Ising model on the hexagonal lattice of chains, with J₁, J₂, J₃, J₅, J₆ and J₆′

The infinite hexagonal lattice of chains consists of the integer points (x, y, z), with metric R² = 3x² + 3xy + 3y² + 2z². Each site has a spin σ = ±1, and H = Σ J σᵢσⱼ, counting each pair once, with couplings labelled by symmetry class.

class | R² | example | pairs per site
1 | 2 | (0,0,0) to (0,0,1) | 1
2 | 3 | (0,0,0) to (1,0,0) | 3
3 | 5 | (0,0,0) to (1,0,1) | 6
5 | 9 | (0,0,0) to (1,1,0) | 3
6 | 11 | (0,0,0) to (1,0,2), Δz = ±2 | 6
6′ | 11 | (0,0,0) to (1,1,1), Δz = ±1 | 6

Bound the ground-state energy per site, E₀, for (J₁, J₂, J₃, J₅, J₆, J₆′) = (2, 1, 1, −1, 1, 1), (−5, −1, −1, 1, −1, 1), (3, −1, 1, 1, −1, −1), (5, 2, −1, −2, 1, −1) and (−5, 1, −1, 2, 3, 4).

With spatial averages C = ⟨σᵢσⱼ⟩, the energy per site is E = J₁C₁ + 3J₂C₂ + 6J₃C₃ + 3J₅C₅ + 6J₆C₆ + 6J₆′C₆′. An inequality that holds in every state of a small cluster can be averaged over all the cluster's symmetry images. That makes it a linear constraint on these moments in any configuration, periodic or not. Below, a, b, c, … are the values on a cluster's sites, in order, and brackets give the classes of their pairs. Each step adds a constraint that the last optimum violates, and minimizes E again. The steps were picked from a wider search, with the final certificate known.

For (2, 1, 1, −1, 1, 1), E = 2C₁ + 3C₂ + 6C₃ − 3C₅ + 6C₆ + 6C₆′. Term by term, E ≥ −26 at the moments (C₁, C₂, C₃, C₅, C₆, C₆′) = (−1, −1, −1, 1, −1, −1).
On the triangle a (0,0,0), b (1,0,0), c (1,1,1) [ab in class 2; bc in 3; ac in 6′], ⟨(a+b+c)²⟩ = 3 + 2C₂ + 2C₃ + 2C₆′ ≥ 1, as the sum is odd, so L₁ = 1 + C₂ + C₃ + C₆′ ≥ 0. It was −2 at the last optimum; now linear programming gives E ≥ −20 at (−1, 1, −1, 1, −1, −1).
On the triangle a (0,0,0), b (0,0,1), c (1,0,2) [ab in 1; bc in 3; ac in 6], (a+b+c)² ≥ 1 gives L₂ = 1 + C₁ + C₃ + C₆ ≥ 0. It was −2; now E ≥ −16 at (1, 1, −1, 1, −1, −1).
On (0,0,0), (1,1,0), (0,0,1) [ac in 1; ab in 5; bc in 6′], (b+c−a)² ≥ 1 gives L₃ = 1 − C₁ − C₅ + C₆′ ≥ 0. It was −2; now E ≥ −14 at (−1, −1, 1, 1, −1, −1).
On (0,0,0), (0,1,1), (1,0,2) [ab, bc in 3; ac in 6], (a−b+c)² ≥ 1 gives L₄ = 1 − 2C₃ + C₆ ≥ 0. It was −2; now E ≥ −12 at (−1, −1/3, 1/3, 1, −1/3, −1).
The certificate is E + 12 = 3L₁ + 5L₂ + 3L₃ + L₄, in which no term is negative. From above, a search of periodic cells suggests σ = −1 only where 2x − 2y + 3z ≡ 0, 1, 2 mod 6 (6-site cell). Per cell 6 of 6, 12 of 18, 12 of 36, 0 of 18, 24 of 36 and 36 of 36 pairs are antiparallel, which matches the optimum, so E₀ = −12.
Relative to the ordering energy (a uniformly random configuration’s energy minus this one’s), 12, the gap went 117%, 67%, 33%, 17%, 0, and dropping one constraint reopens it to 33% (L₁), 67% (L₂), 33% (L₃) or 17% (L₄). For general couplings the multipliers are 3J₂ on L₁, 2J₃ + 4J₆ − J₂ on L₂, 2J₃ + 4J₆ − J₁ − J₂ on L₃, J₂ − 2J₃ + 2J₆ on L₄, J₁ + J₂ − 2J₃ − 3J₅ − 4J₆ on (1 − C₅) and J₁ − 2J₂ − 2J₃ − 4J₆ + 6J₆′ on (1 + C₆′). Varying J₆′ alone, the proof holds for J₆′ ≥ 1.

For (−5, −1, −1, 1, −1, 1), E = −5C₁ − 3C₂ − 6C₃ + 3C₅ − 6C₆ + 6C₆′. With L₁ to L₄, E ≥ −29 at (1, 1, 1, −1, 1, −1).
On the sites of L₁, (a−b+c)² ≥ 1 gives L₅ = 1 − C₂ − C₃ + C₆′ ≥ 0. It was −2; now E ≥ −23 at (1, −1, 1, −1, 1, −1).
On (0,0,0), (1,1,0), (1,0,2) [ab in 5; ac, bc in 6], (a+b−c)² ≥ 1 gives L₆ = 1 + C₅ − 2C₆ ≥ 0. It was −2; now E ≥ −31/2 at (1, −1/2, 1/2, −1, 0, −1).
On (0,0,0), (1,0,0), (0,0,1) [ac in 1; ab in 2; bc in 3], (a+b−c)² ≥ 1 gives L₇ = 1 − C₁ + C₂ − C₃ ≥ 0. It was −1; now E ≥ −14 at (1, 0, 0, −1, 0, −1).
On (0,1,0), (1,2,0), (2,0,1) [ab in 5; ac, bc in 6′], (a+b+c)² ≥ 1 gives L₈ = 1 + C₅ + 2C₆′ ≥ 0. It was −2; now E ≥ −13 at (1, 1/3, 1/3, −1/3, 1/3, −1/3).
The certificate is E + 13 = (1/2)L₃ + (9/2)L₅ + 3L₆ + (3/2)L₇ + (1/2)L₈ + 3(1 − C₁). Take σ = −1 only where y ≡ 0, 1 mod 4 (4-site cell). Per cell 0 of 4, 4 of 12, 8 of 24, 8 of 12, 8 of 24 and 16 of 24 pairs are antiparallel, which matches the optimum, so E₀ = −13.
Relative to the ordering energy, 13, the gap went 123%, 77%, 19%, 7.7%, 0, and dropping one constraint reopens it to 7.7% (L₃), 31% (L₅), 42% (L₆), 7.7% (L₇) or 7.7% (L₈). As C₆′ = −1/3 + (1/3)L₃ + (1/3)L₈ − (1/3)(1 − C₁), any configuration within ε of E₀ has −1/3 − (1/9)ε ≤ C₆′ ≤ −1/3 + (2/3)ε.

For (3, −1, 1, 1, −1, −1), E = 3C₁ − 3C₂ + 6C₃ + 3C₅ − 6C₆ − 6C₆′. With L₁ to L₈, E ≥ −21 at (−1, 1, −1, 1, 1, 1).
On the sites of L₁, (b+c−a)² ≥ 1 gives L₉ = 1 − C₂ + C₃ − C₆′ ≥ 0. It was −2; now E ≥ −15 at (−1, −1, −1, 1, 1, 1).
On the sites of L₇, (a+b+c)² ≥ 1 gives L₁₀ = 1 + C₁ + C₂ + C₃ ≥ 0. It was −2; now E ≥ −12 at (−1, 0, 0, −1, 0, 1).
On the sites of L₈, (a+b−c)² ≥ 1 gives L₁₁ = 1 + C₅ − 2C₆′ ≥ 0. It was −2, but (−1, 0, 0, 1, 1, 1) still reaches −12.
On the sites of L₂, (a+b−c)² ≥ 1 gives L₁₂ = 1 + C₁ − C₃ − C₆ ≥ 0. It was −1; now E ≥ −11 at (−1, 1/3, −1/3, −1/3, 1/3, 1/3).
The certificate is E + 11 = (5/2)L₆ + 5L₉ + 2L₁₀ + (1/2)L₁₁ + L₁₂. Take σ = −1 only where y + 2z ≡ 0, 1 mod 4 (4-site cell). Per cell 4 of 4, 4 of 12, 16 of 24, 8 of 12, 8 of 24 and 8 of 24 pairs are antiparallel, which matches the optimum, so E₀ = −11.
Relative to the ordering energy, 11, the gap went 91%, 36%, 9.1%, 9.1%, 0, and dropping one constraint reopens it to 45% (L₆), 91% (L₉), 36% (L₁₀), 9.1% (L₁₁) or 9.1% (L₁₂). The simpler choice of σ = −1 only where z ≡ 0 mod 2 (2-site cell) has moments (−1, 1, −1, 1, 1, −1), so the certificate's nonzero term is L₁₁ = 4, and it lies (1/2)·4 = 2 above the lower bound.

For (5, 2, −1, −2, 1, −1), E = 5C₁ + 6C₂ − 6C₃ − 6C₅ + 6C₆ − 6C₆′. With L₁ to L₁₂, E ≥ −24 at (0, −1, 0, 1, −1, 1).
On the sites of L₃, (a−b+c)² ≥ 1 gives L₁₃ = 1 + C₁ − C₅ − C₆′ ≥ 0. It was −1; now E ≥ −18 at (0, −1, 0, 1, −1, 0).
On (0,0,0), (1,0,0), (0,1,0) [all pairs in class 2], (a+b+c)² ≥ 1 gives L₁₄ = 1 + 3C₂ ≥ 0. It was −2; now E ≥ −44/3 at (2/3, −1/3, 0, 1, −1, 2/3).
On (0,0,0), (0,1,0), (1,0,2) [ab in 2; ac, bc in 6], (a+b+c)² ≥ 1 gives L₁₅ = 1 + C₂ + 2C₆ ≥ 0. It was −4/3; now E ≥ −37/3 at (1/3, −1/3, 1/3, 1, −1/3, 1/3).
On a (0,0,0), b (1,0,0), c (0,1,0), d (0,0,1), e (1,0,1) [ad, be in 1; ab, ac, bc, de in 2; ae, bd, cd, ce in 3], ⟨(a+b+c−d−e)²⟩ = 5 − 4C₁ + 8C₂ − 8C₃ ≥ 1, so L₁₆ = 1 − C₁ + 2C₂ − 2C₃ ≥ 0. It was −2/3; now E ≥ −35/3 at (−1/3, −1/3, 1/3, 1, −1/3, −1/3).
The certificate is E + 35/3 = 2L₄ + 6L₁₃ + (2/3)L₁₄ + 2L₁₅ + L₁₆. Take σ = +1 only where 2x − 2y + 3z ≡ 0, 1 mod 6 (6-site cell). Per cell 4 of 6, 12 of 18, 12 of 36, 0 of 18, 24 of 36 and 24 of 36 pairs are antiparallel, which matches the optimum, so E₀ = −35/3.
Relative to the ordering energy, 35/3, the gap went 106%, 54%, 26%, 5.7%, 0, and dropping one constraint reopens it to 18% (L₄), 97% (L₁₃), 3.5% (L₁₄), 23% (L₁₅) or 5.7% (L₁₆). For general couplings the multipliers are J₁ − 3J₃ + 6J₆′ on L₄, −6J₆′ on L₁₃, (5J₁ + 6J₂ − 3J₃ − 6J₆ + 30J₆′)/6 on L₁₄, (3J₃ + 6J₆ − J₁ − 6J₆′)/2 on L₁₅, −J₁ − 6J₆′ on L₁₆ and 6J₆′ − 3J₅ on (1 − C₅). Varying J₆′ alone, the proof holds for −1 ≤ J₆′ ≤ −5/6. Above −5/6 the structure is beaten by σ = −1 only where 2x − 2y + 3z ≡ 0, 1, 2 mod 6 (6-site cell), with moments (−1, −1/3, 1/3, 1, −1/3, −1).

For (−5, 1, −1, 2, 3, 4), E = −5C₁ + 3C₂ − 6C₃ + 6C₅ + 18C₆ + 24C₆′. With L₁ to L₁₆, E ≥ −28 at (1, 5/9, 1/9, −1/3, −7/9, −1/3).
On the sites of L₂, (a−b+c)² ≥ 1 gives L₁₇ = 1 − C₁ − C₃ + C₆ ≥ 0. It was −8/9; now E ≥ −53/2 at (1/2, 1, −1/2, 0, −1, −1/2).
On (0,0,0), (1,1,1), (1,0,2) [bc in 3; ac in 6; ab in 6′], (a+b+c)² ≥ 1 gives L₁₈ = 1 + C₃ + C₆ + C₆′ ≥ 0. It was −1; now E ≥ −128/5 at (1/5, 1/5, 1/5, 1/5, −3/5, −3/5).
On a (−1,0,0), b (0,0,0), c (0,1,0), d (1,−1,1), e (0,0,2) [ab, bc in 2; bd, de in 3; be in a further class 4, with R² = 8; ac in 5; ae, ce in 6; ad, cd in 6′], ⟨(a−b+c+d+e)²⟩ = 5 − 4C₂ + 2C₅ + 4C₆ + 4C₆′ − 2C₄ ≥ 1, so 2 − 2C₂ + C₅ + 2C₆ + 2C₆′ − C₄ ≥ 0. On a (0,0,−1), b (2,−1,0), c (0,0,0), d (1,1,0), e (0,0,1) [ac, ce in 1; ae in 4; bc, bd, cd in 5; ab, ad, be, de in 6′], ⟨(a+b−c+d+e)²⟩ = 5 − 4C₁ − 2C₅ + 8C₆′ + 2C₄ ≥ 1, so 2 − 2C₁ − C₅ + 4C₆′ + C₄ ≥ 0. Adding these two cancels C₄ and leaves 4 − 2C₁ − 2C₂ + 2C₆ + 6C₆′ ≥ 0, or L₁₉ = 2 − C₁ − C₂ + C₆ + 3C₆′ ≥ 0. It was −4/5; now E ≥ −252/11 at (3/11, −1/11, 3/11, −1/11, −5/11, −5/11).
On a (0,0,0), b (1,0,0), c (0,0,1), d (1,0,1), e (0,1,2) [ac, bd in 1; ab, cd in 2; ad, bc, ce, de in 3; ae, be in 6], ⟨(a+b−c−d+e)²⟩ = 5 − 4C₁ + 4C₂ − 8C₃ + 4C₆ ≥ 1, so L₂₀ = 1 − C₁ + C₂ − 2C₃ + C₆ ≥ 0. It was −4/11; now E ≥ −68/3 at (−1/3, −1/3, 1/3, 5/9, −1/3, −7/9).
The certificate is E + 68/3 = 2L₄ + 6L₈ + (17/3)L₁₅ + (1/3)L₁₆ + 4L₁₉ + (2/3)L₂₀. Take σ = −1 only at (0,0,0), (2,0,0), (0,1,0), (0,0,1), (1,0,1), (0,2,1), with periods (0,0,2), (1,1,0), (3,−3,0) (12-site cell). Per cell 8 of 12, 24 of 36, 24 of 72, 8 of 36, 48 of 72 and 64 of 72 pairs are antiparallel, which matches the optimum, so E₀ = −68/3.
Relative to the ordering energy, 68/3, the gap went 24%, 17%, 13%, 1.1%, 0, and dropping one constraint reopens it to 2.4% (L₄), 50% (L₈), 9.8% (L₁₅), 13% (L₁₉) or 1.1% (L₂₀). Dropping just L₁₆ costs nothing. The simpler choice of σ = −1 only where 2x − 2y + 3z ≡ 0, 1, 2 mod 6 (6-site cell) has moments (−1, −1/3, 1/3, 1, −1/3, −1), so the certificate's nonzero terms are L₁₆ = 2/3 and L₂₀ = 2/3, and it lies (1/3)·(2/3) + (2/3)·(2/3) = 2/3 above the lower bound.

The searches whose results were kept took 0.1 s, with candidate clusters and inequalities already listed.